Vibrational levels v = 0 to 6 of ¹²C⁷⁵As

The ²Π state of ¹²C⁷⁵As, not rotating and with electron spin ignored, is modelled in cm⁻¹ on the whole line by

H = −4.71 d²/dx² + V, V = 40010y² + 600y³ + 400y⁴ − 1800y⁵ + 800y⁶, y = 1 − e⁻ˣ < 1.

Here x = 1.7(r − 1.793) for a bond length r in Å, and the reduced mass 10.343 u gives the kinetic coefficient K = 4.71. V was fitted to CCSD(T)/def2-TZVPP energies from 1.56 to 2.10 Å (rms error 2 cm⁻¹ about its unrounded minimum) and made to keep a single well outside that range; the rounded numbers define H.

Enclose the eigenvalues E₀ < … < E₆. Could a single Morse curve have these 7 levels? All claims are about this model, not about experiment.

Bounds, including derived ones and any figure marked "at least", are rounded outwards (lower ones down, upper ones up). Unless stated otherwise, widths and differences come from the printed numbers.

A lower bound on E₆ from a trial function needs one on E₇ first. The Morse curve M = 39990(y + 0.0002)² − 2 lies under V, since V − M ≈ 1.998 − 16y + 20y² + 600y³ + 400y⁴ − 1800y⁵ + 800y⁶ is never negative for y ≤ 1 (Sturm's theorem). Its levels, 868.1665(v + ½) − 4.71(v + ½)² − 2, are lower bounds by the min–max principle: E₀ ≥ 430.9, E₁ ≥ 1289.6, E₂ ≥ 2138.9, E₃ ≥ 2978.8, E₄ ≥ 3809.3, E₅ ≥ 4630.4, E₆ ≥ 5442.0 and E₇ ≥ 6244.3.

As trial functions take φ_v = exp(−(91.8 − v)x − 92.26e⁻ˣ) L_v^(183.6 − 2v)(184.52e⁻ˣ), with L a Laguerre polynomial. They are the eigenfunctions of a Morse curve close to 40091(y + 0.000434)², and their mean energies ε and variances σ² are rational. Kato's inequalities, ε − σ²/(β − ε) ≤ E_v ≤ ε + σ²/(ε − α) for E_(v−1) ≤ α < ε < β ≤ E_(v+1), pass each level's best bound so far to its neighbour. Going down, the first step is 5450.84430 − 10.333/(6244.3 − 5450.84430) for E₆. Going up from E₀ ≤ 432.9876, the first step is 1292.11848 + 8.6723/859.13088 for E₁.

v | ε | σ² | lower | upper
0 | 432.98759 | 4.159 | 432.9827 | 432.9876
1 | 1292.11848 | 8.6723 | 1292.1082 | 1292.1286
2 | 2142.14918 | 8.180 | 2142.1394 | 2142.1589
3 | 2983.05796 | 6.432 | 2983.0502 | 2983.0657
4 | 3814.82367 | 5.598 | 3814.8168 | 3814.8305
5 | 4637.42577 | 6.762 | 4637.4174 | 4637.4340
6 | 5450.84430 | 10.333 | 5450.8312 | 5450.8571

Lehmann's method uses all functions at once: if (H − λ)(H − 6244.3) is negative on a j-dimensional space, at least j levels lie between λ and 6244.3, and as at most 7 lie below that, E_(7−j) > λ. Take exp(−(85.8 + k)x − 92.26e⁻ˣ) for k = 0, …, N − 1, which span φ₀ to φ₆ at N = 7. With Ritz values from above, the widths for some of the levels, in parts per million of the fundamental (859.1 cm⁻¹), are as follows. The first row is the table above, and the others are taken before rounding. Only the first row's time includes optimizing the exponents.

functions | E₀ | E₁ | E₃ | E₄ | E₅ | E₆ | time
one each | 5.7 | 24 | 18 | 16 | 19 | 30 | 700 ms
N = 7 | <0.001 | 0.0023 | 0.20 | 1.8 | 3.3 | 11 | 8 ms
N = 11 | <0.001 | <0.001 | <0.001 | <0.001 | 0.0049 | 0.27 | 10 ms
N = 15 | <0.001 | <0.001 | <0.001 | <0.001 | <0.001 | <0.001 | 10 ms

For v = 2 and 3, ε is provably below E_v (by up to 0.00095), so the mean alone would have been a false upper bound. The best of these enclosures for ¹²C⁷⁵As, rounded outwards, are:

v | E_v | E_v − 2E_(v−1) + E_(v−2)
0 | [432.98304, 432.98305] | –
1 | [1292.11796, 1292.11797] | –
2 | [2142.15013, 2142.15014] | [−9.10277, −9.10273]
3 | [2983.05879, 2983.05880] | [−9.12353, −9.12349]
4 | [3814.82355, 3814.82356] | [−9.14392, −9.14388]
5 | [4637.42434, 4637.42435] | [−9.16399, −9.16395]
6 | [5450.84149, 5450.84150] | [−9.18366, −9.18362]

A Morse spectrum has equal second differences, so these levels are not one. Extrapolating it from the lowest three gives 15E₂ − 24E₁ + 10E₀ for v = 6. That lies in [5451.25107, 5451.25156], and is too high by at least 0.40 cm⁻¹.

Gaps and ratios use the printed bounds unless stated. Intermediate decimals and uncertified values are each rounded from full precision.